Anisotropic chiral Rabi model: bounds on ⟨σz⟩

A doublet (σz = ±1, σ₊ = σ₋† = |↑⟩⟨↓|) couples to untruncated oscillators a and b. In units of a's quantum,
H = a†a + 0.5b†b + 2.5σz + 0.4(aσ₊ + a†σ₋) + 1.5(b†σ₊ + bσ₋).
Enclose ⟨σz⟩ in the lowest of the states that H connects to |0,1,↓⟩ (no quanta in a, one in b).

Bounds are rounded outwards (lower ones down, upper ones up), and pivots are rounded down. Widths come from the printed numbers.

aσ₊ annihilates |0,1,↓⟩, and b†σ₊ and a†σ₋ alternately generate |0,1,↓⟩, |0,2,↑⟩, |1,2,↓⟩, |1,3,↑⟩, |2,3,↓⟩, …. In this chain d(n) = ⟨n|H|n⟩ and β(n) = ⟨n−1|H|n⟩², counting sites from 0.
|j,j+1,↓⟩: d(2j) = j + 0.5(j+1) − 2.5 = 1.5j − 2, β(2j) = 0.16j.
|j,j+2,↑⟩: d(2j+1) = j + 0.5(j+2) + 2.5 = 1.5j + 3.5, β(2j+1) = 2.25(j+2).
Thus d = −2, 3.5, −0.5, 5, 1, 6.5, 2.5, 8, … and β = 0, 4.5, 0.16, 6.75, 0.32, 9, 0.48, 11.25, ….

The lowest state is a trial state for H + εσz, whose lowest level therefore obeys E(ε) ≤ E(0) + ε⟨σz⟩. So E(0) is needed from above, and E(±ε) from below. The state ψ = (200, −69, 20, −7, 1) has Σψ² = 45211 and Σdψ² = −80000 + 16663.5 − 200 + 245 + 1 = −63290.5, and the links subtract 2(13800√4.5 + 1380√0.16 + 140√6.75 + 7√0.32) ≥ 60387.8, so ⟨H⟩ ≤ (−63290.5 − 60387.8)/45211 ≤ −2.7355. Its own value of σz, (−40000 + 4761 − 400 + 49 − 1)/45211 ≈ −0.787, is no bound.

For ε = 0.05, d(2j) = 1.5j − 2.05 and d(2j+1) = 1.5j + 3.55. For any weight q > 0, a link can lower the energy by at most qψ(n)² + (β/q)ψ(n−1)², by a completed square. So H ≥ diag R, with R(n) = d(n) − q(n) − β(n+1)/q(n+1) and q(0) = 0. The weights q(2j) = 0.4j and q(2j+1) = 1.25(j+2) give
R(2j) = 1.5j − 2.05 − 0.4j − 1.8 = 1.1j − 3.85,
R(2j+1) = 1.5j + 3.55 − 1.25(j+2) − 0.4 = 0.25j + 0.65.
Beyond site 4, R(n) ≥ R(6) = −0.55 ≥ x = −2.7752, so there the pivots of H − x, eliminated inwards by p(n) = d(n) − x − β(n+1)/p(n+1), are at least q(n). From q(5) = 5, rounding down:
p(4): 3.7252 − 9/5 → 1.9252
p(3): 7.8252 − 0.32/1.9252 → 7.6589
p(2): 2.2252 − 6.75/7.6589 → 1.3438
p(1): 6.3252 − 0.16/1.3438 → 6.2061
p(0): 0.7252 − 4.5/6.2061 → 0.0001
All are positive, so E(0.05) ≥ −2.7752.

For ε = −0.05, d(2j) = 1.5j − 1.95 and d(2j+1) = 1.5j + 3.45. The same q gives R(2j) = 1.1j − 3.75 and R(2j+1) = 0.25j + 0.55. Beyond site 4, R(n) ≥ R(6) = −0.45 ≥ x = −2.6967, and from q(5) = 5:
p(4): 3.7467 − 9/5 → 1.9467
p(3): 7.6467 − 0.32/1.9467 → 7.4823
p(2): 2.2467 − 6.75/7.4823 → 1.3445
p(1): 6.1467 − 0.16/1.3445 → 6.0276
p(0): 0.7467 − 4.5/6.0276 → 0.0001
So E(−0.05) ≥ −2.6967.

Hence ⟨σz⟩ ≥ (−2.7752 + 2.7355)/0.05 = −0.794 and ⟨σz⟩ ≤ (−2.7355 + 2.6967)/0.05 = −0.776. With more digits in the energies:
last site kept | ε | lower | upper | width/range of σz
2 | ±0.1 | −1.10 | −0.48 | 0.31
2 | ±0.01 | −3.82 | 2.24 | 3.0
2 | ±0.001 | −31.1 | 29.5 | 30
4 | ±0.1 | −0.792 | −0.778 | 0.0070
4 | ±0.01 | −0.795 | −0.776 | 0.0095
4 | ±0.001 | −0.88 | −0.69 | 0.095
8 | ±0.1 | −0.791 | −0.779 | 0.0060
8 | ±0.01 | −0.7860 | −0.7848 | 6.0e-4
8 | ±0.001 | −0.78543 | −0.78531 | 6.0e-5

The curvature −E″(0) ≈ 0.11 adds about 0.11|ε| to the width at small ε, while errors in the energies are divided by |ε|. From the row with last site 8 and ε = ±0.001, −0.78543 ≤ ⟨σz⟩ ≤ −0.78531.